A random-field ferromagnet on the kagome lattice, repeating every 27 sites

The infinite kagome lattice consists of the integer points (x, y) with x and y not both even, with metric R² = x² + xy + y². Spins σ = ±1 have H = −Σ J σσ′ − Σ η σ, with bonds on the pairs at R² = 1. The couplings have periods (6,0) and (0,6). A cell's sites are a (1,0), b (3,0), c (5,0), d (0,1), e (1,1), f (2,1), g (3,1), h (4,1), i (5,1), j (1,2), k (3,2), l (5,2), m (0,3), n (1,3), o (2,3), p (3,3), q (4,3), r (5,3), s (1,4), t (3,4), u (5,4), v (0,5), w (1,5), x (2,5), y (3,5), z (4,5), A (5,5). Two letters name a bond, which may cross into the next cell. Unless listed, J = 1 and η = 0.

Sample 1: η = −1 on c, h; η = 1 on b; η = −2 on e, l, m; η = 3 on p, v; η = −4 on f, r; η = 4 on k, n, z.
Sample 2: η = 1 on A; η = −2 on s, v, z; η = −3 on a, g, l; η = 3 on c, h, u, x; η = −4 on k; η = 4 on m, q.
Sample 3: η = 1 on c; η = −2 on h, A; η = 2 on j; η = −3 on d, l; η = 3 on e, i, k; η = −4 on r; η = 4 on z.
Sample 4: η = −1 on e, k, m, p; η = 1 on d, j, l, y; η = 3 on a, A.

Bound each sample's ground-state energy per cell, E₀, over all configurations of the infinite lattice.

Per cell, E = −S + 2W, where S is the sum of the strengths |J| and |η|, and W is that sum over the broken (positive) terms. A path of bonds between opposite fields, written [a…b], must break a bond or an end's field. If such paths are weighted so that those through each term add to at most its strength, their total weight is at most W. Those tried here repeat no letter and have at most 6 terms.

Sample 1 has S = 89. Its shortest candidates have 3 terms ([bf], [cv], [hk], [mn]), and the best weights give W ≥ 4. Breaking bf, cv, hk, mn in every cell would pay for these, but gives [bgf] no break. Allowing up to 4, 5, 6 terms (23, 79, 227 candidates) gives 8, 12, 14.
The certificate puts weight 1 on [mn], [bgf], [cAv], [fbz], [fjn], [hgk], [lqp], [ruz], [muAz], [ptqr], [edawv], [eaxyz], [khilr], [ldicv]. So E₀ ≥ −89 + 2·14 = −61.
Setting σ = −1 only on a, c, d, e, f, h, i, j, l, m, q, r breaks aw, ax, bf, cv, cA, fg, gh, hk, jn, mn, mu, pq, qt, ru, so W = 14 and E₀ = −61. The shortest paths proved 29% of W. A ground state can break terms with spare strength only at zero density, and here these are by, ch, ef, ej, jm, ko, kp, mr, no, ns, op, os, sv, sw, tx, ty, wx, f, k, n, p, r.

Sample 2 has S = 94. Its shortest candidates have 3 terms ([ax], [cv], [gh], [hk], [lq], [uz], [vA], [zA]), and the best weights give W ≥ 7. Breaking ax, cv, gh, hk, lq, uz, A in every cell (a single letter is a field) would pay for these, but gives [awx] no break. Allowing up to 4, 5 terms (33, 98 candidates) gives 13, 17.
The certificate puts weight 1 on [ax], [cv], [gh], [hk], [lq], [uz], [vA], [cil], [lrm], [mns], [swx], [uAz], [adih], [gfjm], [gbyx], [kopq], [kptq]. So E₀ ≥ −94 + 2·17 = −60.
Setting σ = +1 only on c, h, m, q, r, u, A breaks ci, cv, gh, hi, hk, jm, lq, lr, mn, pq, qt, uz, vA, zA, x, so W = 17 and E₀ = −60. The shortest paths proved 41% of W.

Sample 3 has S = 84. Its shortest candidates have 3 terms ([cA], [ch], [de], [di], [hi], [hk], [il], [zA]), and the best weights give W ≥ 7. Breaking de, di, hi, hk, il, zA, c in every cell would pay for these, but gives [dae] no break. Allowing up to 4, 5, 6 terms (24, 58, 148 candidates) gives 10, 11, 12.
The certificate puts weight 1 on [cA], [de], [di], [hi], [hk], [il], [zA], [dae], [jmr], [ruz], [kpql], [rqtyz]. So E₀ ≥ −84 + 2·12 = −60.
Setting σ = −1 only on d, l, q, r breaks ad, de, di, il, mr, pq, qt, ru, h, A, so W = 12 and E₀ = −60. The shortest paths proved 58% of W.

Sample 4 has S = 68. Its shortest candidates have 3 terms ([ae], [de], [ej], [jm]), and the best weights give W ≥ 2. Breaking jm, e in every cell would pay for these, but gives [jnm] no break. Allowing up to 4, 5 terms (13, 40 candidates) gives 3, 4.
The certificate puts weight 1 on [ae], [jm], [lqp], [khcA]. So E₀ ≥ −68 + 2·4 = −60.
Setting σ = +1 on the whole cell breaks e, k, m, p, so W = 4 and E₀ = −60. The shortest paths proved 50% of W.

All this took 0.2 s, with the cell's paths already listed.